A one-electron molecule with light nuclei, L = 1 with even parity: bounding the mean distance between particles 1 and 2 from both sides by a moment bootstrap

Particles 1, 2 and 3 move with masses 40, 40 and 1 and charges 1, 1 and −1, and their centre of mass is at rest. The distances of 1 and 2 from 3 are a and b, and from each other u. Throughout, ∇² stands for Σ∇ᵢ²/mᵢ and ∇f·∇g for Σ∇ᵢf·∇ᵢg/mᵢ, summed over the moving particles. E is the lowest level with orbital angular momentum 1 and even parity. In units with ħ = 1, in which the Coulomb energy of unit charges at unit distance is 1,
  H = −∇²/2 + V, with V = −1/a − 1/b + 1/u.
Take it as known from a trial state that E ≤ −0.1275. The trial state's other means are not bounds, however. The task is to bound the mean distance between particles 1 and 2 in the exact state, without a basis set.

The configurations are |a − b| ≤ u ≤ a + b. The cosines of the triangle's angles at 1, 2 and 3 are c₁ = (a² + u² − b²)/(2au), c₂ = (b² + u² − a²)/(2bu) and c = (a² + b² − u²)/(2ab). The Cartesian coordinates x₁, y₁, x₂, y₂ are measured from 3. The lowest state with angular momentum 0 about the z axis is unique and has no nodes beyond those that its symmetry forces, so it is χ times a function of a, b and u that is symmetric in a and b, where χ = x₁y₂ − y₁x₂. As ∇²χ = 0, ∇²(χf) = χΔf, where Δf = ∇²f + 2∇χ·∇f/χ. Then
  |∇a|² = 41/40, |∇b|² = 41/40, |∇u|² = 1/20, ∇a·∇b = c, ∇a·∇u = c₁/40, ∇b·∇u = c₂/40, Δa = 41/(10a), Δb = 41/(10b), Δu = 1/(5u).
The quantity to bound is the mean of O = u. In the trial state, which comes from a large variational calculation, this mean is about 9.5 (computed).

Let ψ be the lowest state, ⟨X⟩ the mean of X with weight |ψ|², and g = ∇ ln(ψ/χ). For any function f, ⟨f(H − E)⟩ = 0, which after integrating by parts reads
  ⟨f|g|²/2 + f(V − E) − Δf/4⟩ = 0.
For any vector field Y, integrating by parts gives
  ⟨Y·g + div Y/2⟩ = 0,
where div includes the weight |χ|², so that div(h∇v) = ∇h·∇v + hΔv. Here Y and ∇f must stay bounded near the charges, have no jumps, and grow at most like a power, so that no boundary term is left. The bootstrap keeps a few of these identities, forgets that they come from a wave function, and allows any probability distribution of the configuration and of g that satisfies them. The bound is the most extreme mean of any allowed distribution. An identity that this distribution already satisfies can't improve it alone. One that it violates may not either, if other distributions tie with it. To prove a bound, add the identities with multipliers, so that f and Y become sums, and κ multiplies the virial theorem, ⟨|g|²/2 − V′/2⟩ = 0, where V′ is the derivative of V with respect to a dilation, which multiplies each term by its degree in length. Completing the square in g gives
  ⟨f(V − E) − κV′/2 − Δf/4 + div Y/2 − |Y|²/(2(f + κ))⟩ ≤ 0, provided that f ≥ 0 and f + κ ≥ 0.
As f ≥ 0, this stays true with E raised to −0.1275. Call the function in these brackets U. Then if O + U ≥ C everywhere, ⟨O⟩ ≥ C, and if O − U ≤ C everywhere, ⟨O⟩ ≤ C. “Proved” means that this was verified rigorously for all configurations by Bernstein subdivision. Proved bounds are rounded outwards. Limits are for ε → 0⁺, and a vanishing probability can still add to a mean that is large there. The distributions are rounded, so they meet even the kept identities only to within about 3% of their terms.

Each round scans a list of 25 simple identities for single additions, taking each f with its matching Y. It also looks for groups, by adding all the identities up to some degree and, if they gain, dropping the least useful in turn. It sets aside additions that gain too little, are numerically doubtful, or would bring more than 8 new identities or 18 in all. Of the rest it keeps the one with the largest estimate of ln(old gap/new gap)/(n + 1), even if another has a better bound. Here n is the number of identities added, and the gap is to the trial state's mean of O. Any other additions shown are picked afterwards, and only if their bounds are worse and don't nearly tie. The tests on the distributions also come afterwards, and play no part in the choice.

First the lower bound. Start with (1) and (2):
  (1) f = 1: ⟨|g|²⟩/2 − ⟨1/a⟩ − ⟨1/b⟩ + ⟨1/u⟩ − E = 0.
  (2) Y = ∇a + ∇b: ⟨∇a·g⟩ + ⟨∇b·g⟩ + 41⟨1/a⟩/20 + 41⟨1/b⟩/20 = 0.
With f = 8 and Y = 4∇a + 4∇b, ⟨O⟩ ≥ 2.6 is proved.
The allowed distribution with the smallest ⟨O⟩ is about this one (computed), which no wave function has:
  probability 0.923 at a = 1/ε + 2.45, b = 1/ε + 0.35, u = 2.8 (both far away, in the same direction from 3), with g = −0.5∇a − 0.5∇b
  probability 0.077 at a = 1/ε + 2, b = 1/ε + 1, u = 3 (both far away, in the same direction from 3), with g = −0.5∇a − 0.5∇b
  probability 0.96ε at a = 10 + ε, b = ε, u = 10 (particle 2 at 3, in line on the same side of 3), with g = −0.5∇a − 0.5∇b

Round 1. Some of the candidate identities, tested on this distribution with E = −0.1275:
  (3) f = u: ⟨u|g|²⟩/2 − ⟨1/u⟩/20 + 1 − ⟨u/a⟩ − ⟨u/b⟩ − E⟨u⟩ = 0.
    Here the left side is 1.43 − 0.02 + 1.00 + 0 − 9.60 + 0.36 ≈ −6.83.
  (4) Y = u∇a + u∇b: ⟨u∇a·g⟩ + ⟨u∇b·g⟩ + ⟨c₁ + c₂⟩/80 + 41⟨u/a⟩/20 + 41⟨u/b⟩/20 = 0.
    Here the left side is −2.9 − 2.9 + 0 + 0 + 19.7 ≈ 13.9.
  (5) The virial theorem, from ⟨[H, G]⟩ = 0 for the generator G of dilations: ⟨|g|²⟩/2 − ⟨1/a⟩/2 − ⟨1/b⟩/2 + ⟨1/u⟩/2 = 0.
    Here the left side is 0.506 + 0 − 0.480 + 0.178 ≈ 0.204.
  (6) f = a + b: ⟨(a + b)|g|²⟩/2 − 41⟨1/a⟩/40 − 41⟨1/b⟩/40 − 2 − ⟨a/b⟩ + ⟨a/u⟩ − ⟨b/a⟩ + ⟨b/u⟩ − E⟨a + b⟩ = 0.
    Here the left side tends to +∞.
  (7) Y = a∇b + b∇a: ⟨b∇a·g⟩ + ⟨a∇b·g⟩ + 41⟨a/b⟩/20 + 41⟨b/a⟩/20 + ⟨c⟩ = 0.
    Here the left side tends to −∞.
  (8) Y = a∇a + b∇b: ⟨a∇a·g⟩ + ⟨b∇b·g⟩ + 41/8 = 0.
    Here the left side tends to −∞.
Adding identities to those kept so far would give (computed):
  (3) and (4): no gain (meaning under about 1% of what is left to gain)
  (5): ⟨O⟩ ≥ 4.2
  (5), (6), (7) and (8): ⟨O⟩ ≥ 5.8
Keep (5), (6), (7) and (8). Leaving one of them out would give, for example (computed):
  (5), (6) and (7) alone: ⟨O⟩ ≥ 4.5
  (6), (7) and (8) alone: ⟨O⟩ ≥ 4.4
With f = 2 + 3.6a + 3.6b, Y = (18 − 0.7a + 2.5b)∇a + (18 + 2.5a − 0.7b)∇b and κ = 60, ⟨O⟩ ≥ 5.6 is proved.
The allowed distribution with the smallest ⟨O⟩ is about this one (computed), which no wave function has:
  probability 1 at a = 6.7, b = 3.4, u = 5.6 (57° apart as seen from 3), with g = −0.222∇a − 0.329∇b
  probability 0.78ε² at a = 1/ε² + 1/ε, b = 1/ε², u = 1/ε (both far away, in line on the same side of 3), with g = −0.25∇a − 0.25∇b
  probability 0.18ε² at a = 1/ε² + 0.5/ε, b = 0.5/ε, u = 1/ε² + 1/ε (both far away, in line on opposite sides of 3), with g = 0.19∇a − 0.694∇b

Round 2. Some of the candidate identities, tested on this distribution with E = −0.1275:
  (9) Y = ∇u: ⟨∇u·g⟩ + ⟨1/u⟩/10 = 0.
    Here the left side is −0.0044 + 0.0179 ≈ 0.0135.
  (10) Y = u∇u: ⟨u∇u·g⟩ + 1/8 = 0.
    Here the left side is −0.027 + 0.125 ≈ 0.098.
  (11) f = a² + b²: ⟨(a² + b²)|g|²⟩/2 − 41/8 − ⟨a²/b⟩ + ⟨a²/u⟩ − ⟨a⟩ − ⟨b²/a⟩ + ⟨b²/u⟩ − ⟨b⟩ − E⟨a² + b²⟩ = 0.
    Here the left side tends to +∞.
  (12) Y = a²∇b + b²∇a: ⟨b²∇a·g⟩ + ⟨a²∇b·g⟩ + 41⟨a²/b⟩/20 + 41⟨b²/a⟩/20 + ⟨ac⟩ + ⟨bc⟩ = 0.
    Here the left side tends to −∞.
  (3) as above.
    Here the left side is 0.75 − 0.009 + 1.00 − 0.84 − 1.65 + 0.74 ≈ −0.009.
  (13) Y = a∇u + b∇u: ⟨(a + b)∇u·g⟩ + ⟨c₁ + c₂⟩/80 + ⟨a/u⟩/10 + ⟨b/u⟩/10 = 0.
    Here the left side is −0.046 + 0.010 + 0.120 + 0.061 ≈ 0.145.
  (4) as above.
    Here the left side is −2.13 − 2.74 + 0.01 + 1.71 + 3.38 ≈ 0.23.
Adding identities to those kept so far would give (computed):
  (3), (9), (10), (11) and (12): ⟨O⟩ ≥ 7.7
  (9): ⟨O⟩ ≥ 5.9
  (10): ⟨O⟩ ≥ 6.0
  (13): ⟨O⟩ ≥ 5.9
  (3) and (4): ⟨O⟩ ≥ 6.0
Keep (3), (9), (10), (11) and (12). Leaving one of them out would give, for example (computed):
  (9), (10), (11) and (12) alone: ⟨O⟩ ≥ 6.8
  (3), (9), (11) and (12) alone: ⟨O⟩ ≥ 6.9
With f = 13 + 1.2a + 1.2b + 6u + 1.003a² + 1.003b², Y = (30 + 0.6a + 3.3b + 0.5b²)∇a + (30 + 3.3a + 0.6b + 0.5a²)∇b + (37u − 230)∇u and κ = 90, ⟨O⟩ ≥ 7.61 is proved.
One more round was tried, but did not end in a better proved bound.

Now the upper bound. Start with (1) and (2).
No bound is found with these alone, so the search first adds (11), (12) and (14):
  (14) Y = a²∇a + b²∇b: ⟨a²∇a·g⟩ + ⟨b²∇b·g⟩ + 123⟨a⟩/40 + 123⟨b⟩/40 = 0.
With f = 120 + 3.567a² + 3.567b² and Y = (90 + 0.04a² + 1.74b²)∇a + (90 + 1.74a² + 0.04b²)∇b, ⟨O⟩ ≤ 23.9 is proved.
The allowed distribution with the largest ⟨O⟩ is about this one (computed), which no wave function has:
  probability 0.46 at a = 13.3, b = 2.8, u = 10.5 (in line on the same side of 3), with g = −0.14∇a − 0.511∇b
  probability 0.43 at a = 35.9, b = 3.9, u = 39.8 (in line on opposite sides of 3), with g = −0.035∇a − 0.489∇b
  probability 0.11 at a = 16.1, b = 3.9, u = 14.2 (55° apart as seen from 3), with g = −0.12∇a − 0.493∇b
  probability 520ε⁴ at a = 1/ε² + 1/ε, b = 1/ε, u = 1/ε² (both far away, in line on the same side of 3), with g = −0.011∇a − 0.488∇b
  probability 120ε³ at a = 1/ε + ε, b = ε, u = 1/ε (particle 2 at 3, particle 1 far away, in line on the same side of 3), with g = −0.011∇a − 0.488∇b

Round 1. Some of the candidate identities, tested on this distribution with E = −0.1275:
  (5) as above.
    Here the left side is 0.163 − 0.027 − 0.151 + 0.031 ≈ 0.016.
  (8) as above.
    Here the left side is 2.27 − 1.88 + 5.13 ≈ 5.52.
Adding identities to those kept so far would give (computed):
  (5): ⟨O⟩ ≤ 23.1
  (8): ⟨O⟩ ≤ 19.5
Keep (8). With f = 0.05 + 5.1a² + 5.1b² and Y = (2.3 + 7a − 0.01a² + 2.5b²)∇a + (2.3 + 7b + 2.5a² − 0.01b²)∇b, ⟨O⟩ ≤ 19.8 is proved.
The allowed distribution with the largest ⟨O⟩ is about this one (computed), which no wave function has:
  probability 0.565 at a = 21, b = 4.1, u = 20.6 (79° apart as seen from 3), with g = −0.08∇a − 0.485∇b
  probability 0.33 at a = 16.9, b = 4.1, u = 17.6 (93° apart as seen from 3), with g = −0.1∇a − 0.483∇b
  probability 0.091 at a = 18.8, b = 4.1, u = 18.9 (85° apart as seen from 3), with g = −0.091∇a − 0.484∇b
  probability 0.014 at a = 31.5, b = 3.7, u = 27.8 (in line on the same side of 3), with g = −0.048∇a − 0.489∇b
  probability 0.023ε² at a = ε + ε², b = ε², u = ε (both at 3, in line on the same side of 3), with g = −46∇a − 46∇b

Round 2. Some of the candidate identities, tested on this distribution with E = −0.1275:
  (13) as above.
    Here the left side is −0.0711 + 0.0134 + 0.0999 + 0.0211 ≈ 0.0633.
  (3) as above.
    Here the left side is 2.52 − 0.003 + 1.00 − 1.00 − 4.78 + 2.49 ≈ 0.23.
  (6) as above.
    Here the left side is 3.05 − 0.05 − 0.27 − 2.00 − 4.79 + 1.00 − 0.21 + 0.21 + 3.02 ≈ −0.04.
  (4) as above.
    Here the left side is −2.94 − 9.89 + 0.01 + 2.05 + 9.80 ≈ −0.97.
Adding identities to those kept so far would give (computed):
  (13): ⟨O⟩ ≤ 19.4
  (4): ⟨O⟩ ≤ 18.4
  (3) and (4): ⟨O⟩ ≤ 18.1
  (3) and (6): ⟨O⟩ ≤ 17.4
Keep (3) and (6). Leaving one of them out would give, for example (computed):
  (3) alone: ⟨O⟩ ≤ 19.3
  (6) alone: no gain
With f = 80 − 13a − 13b + 13u + 4.92a² + 4.92b² and Y = (35 + 4a + 0.03a² + 2.4b²)∇a + (35 + 4b + 2.4a² + 0.03b²)∇b, ⟨O⟩ ≤ 17.9 is proved.
The allowed distribution with the largest ⟨O⟩ is about this one (computed), which no wave function has:
  probability 0.854 at a = 17.3, b = 5, u = 16.9 (77° apart as seen from 3), with g = −0.11∇a − 0.482∇b
  probability 0.13 at a = 15.95, b = 3.15, u = 19.1 (in line on opposite sides of 3), with g = −0.094∇a − 0.477∇b
  probability 0.016 at a = 41, b = 8, u = 33 (in line on the same side of 3), with g = −0.048∇a − 0.485∇b
  probability 0.037ε at a = 18 + ε, b = ε, u = 18 (particle 2 at 3, in line on the same side of 3), with g = −0.07∇a − 0.485∇b

Round 3. Some of the candidate identities, tested on this distribution with E = −0.1275:
  (4) as above.
    Here the left side is −2.52 − 8.75 + 0.01 + 2.06 + 9.03 ≈ −0.17.
  (15) f = u²: ⟨u²|g|²⟩/2 − 1/8 − ⟨u²/a⟩ − ⟨u²/b⟩ + ⟨u⟩ − E⟨u²⟩ = 0.
    Here the left side is 39.6 − 0.1 − 17.5 − 78.0 + 17.4 + 39.4 ≈ 0.8.
  (16) Y = u²∇a + u²∇b: ⟨u²∇a·g⟩ + ⟨u²∇b·g⟩ + 41⟨u²/a⟩/20 + 41⟨u²/b⟩/20 + ⟨u(c₁ + c₂)⟩/40 = 0.
    Here the left side is −45 − 155 + 36 + 160 + 0.5 ≈ −4.
  (17) Y = au∇b + bu∇a: ⟨bu∇a·g⟩ + ⟨au∇b·g⟩ + 41⟨au/b⟩/20 + 41⟨bu/a⟩/20 + ⟨ac₂⟩/80 + ⟨bc₁⟩/80 + ⟨uc⟩ = 0.
    Here the left side is −15 − 157 + 158 + 10 + 0.03 + 0.06 + 1 ≈ −3.
  (18) Y = au∇a + bu∇b: ⟨au∇a·g⟩ + ⟨bu∇b·g⟩ + 41⟨u⟩/8 + ⟨ac₁⟩/80 + ⟨bc₂⟩/80 = 0.
    Here the left side is −51.5 − 42.8 + 89.4 + 0.2 + 0.007 ≈ −4.7.
  (19) f = ab: ⟨ab|g|²⟩/2 − 41⟨a/b⟩/40 − 41⟨b/a⟩/40 − ⟨a⟩ + ⟨ab/u⟩ − ⟨b⟩ − ⟨c⟩/2 − E⟨ab⟩ = 0.
    Here the left side is 11.4 − 4.5 − 0.3 − 17.5 + 4.9 − 4.8 − 0.04 + 10.9 ≈ 0.06.
  (5) as above.
    Here the left side is 0.129 − 0.029 − 0.126 + 0.029 ≈ 0.003.
  (9) as above.
    Here the left side is −0.00462 + 0.00578 ≈ 0.00116.
  (20) Y = ab∇a + ab∇b: ⟨ab∇a·g⟩ + ⟨ab∇b·g⟩ + ⟨a(41 + 8c)⟩/16 + ⟨b(41 + 8c)⟩/16 = 0.
    Here the left side is −16.6 − 43.8 + 45.8 + 12.7 ≈ −1.9.
Adding identities to those kept so far would give (computed):
  (4): no gain
  (9): no gain
  (16): no gain
  (5): no gain
  (5), (15), (16), (17), (18), (19) and (20): ⟨O⟩ ≤ 13.4
Keep (5), (15), (16), (17), (18), (19) and (20). Leaving one of them out would give, for example (computed):
  (5), (15), (16), (17), (18) and (19) alone: ⟨O⟩ ≤ 15.8
  (15), (16), (17), (18), (19) and (20) alone: ⟨O⟩ ≤ 13.8
With f = 102.8 + 9a + 9b − 2u + 3.658a² − 7ab + 3.658b² + 4u², Y = (35.3 + 7a + 0.73a² − 2ab − 1.5au + 1.191b² + 1.8bu + 0.75u²)∇a + (35.3 + 7b + 1.191a² − 2ab + 1.8au + 0.73b² − 1.5bu + 0.75u²)∇b and κ = −80, ⟨O⟩ ≤ 13.6 is proved.

Round 4. Some of the candidate identities:
  (21) Y = u²∇u: ⟨u²∇u·g⟩ + 3⟨u⟩/20 = 0.
  (22) Y = au∇u + bu∇u: ⟨(au + bu)∇u·g⟩ + ⟨a⟩/8 + ⟨b⟩/8 + ⟨u(c₁ + c₂)⟩/80 = 0.
Adding identities to those kept so far would give (computed):
  (10): ⟨O⟩ ≤ 13.2
  (9) and (21): ⟨O⟩ ≤ 12.4
  (13): ⟨O⟩ ≤ 13.3
  (9): ⟨O⟩ ≤ 13.4
  (22): ⟨O⟩ ≤ 13.1
  (21): ⟨O⟩ ≤ 13.0
Keep (9) and (21). With f = 84 + 9a + 9b − 1.5u + 3.713a² − 7ab + 3.713b² + 4.4u², Y = (35.8 + 7a + 0.77a² − 2ab − 1.6au + 1.13b² + 2bu + 0.84u²)∇a + (35.8 + 7b + 1.13a² − 2ab + 2au + 0.77b² − 1.6bu + 0.84u²)∇b + (2u² − 200)∇u and κ = −50, ⟨O⟩ ≤ 12.6 is proved.

Together, 7.61 ≤ ⟨O⟩ ≤ 12.6.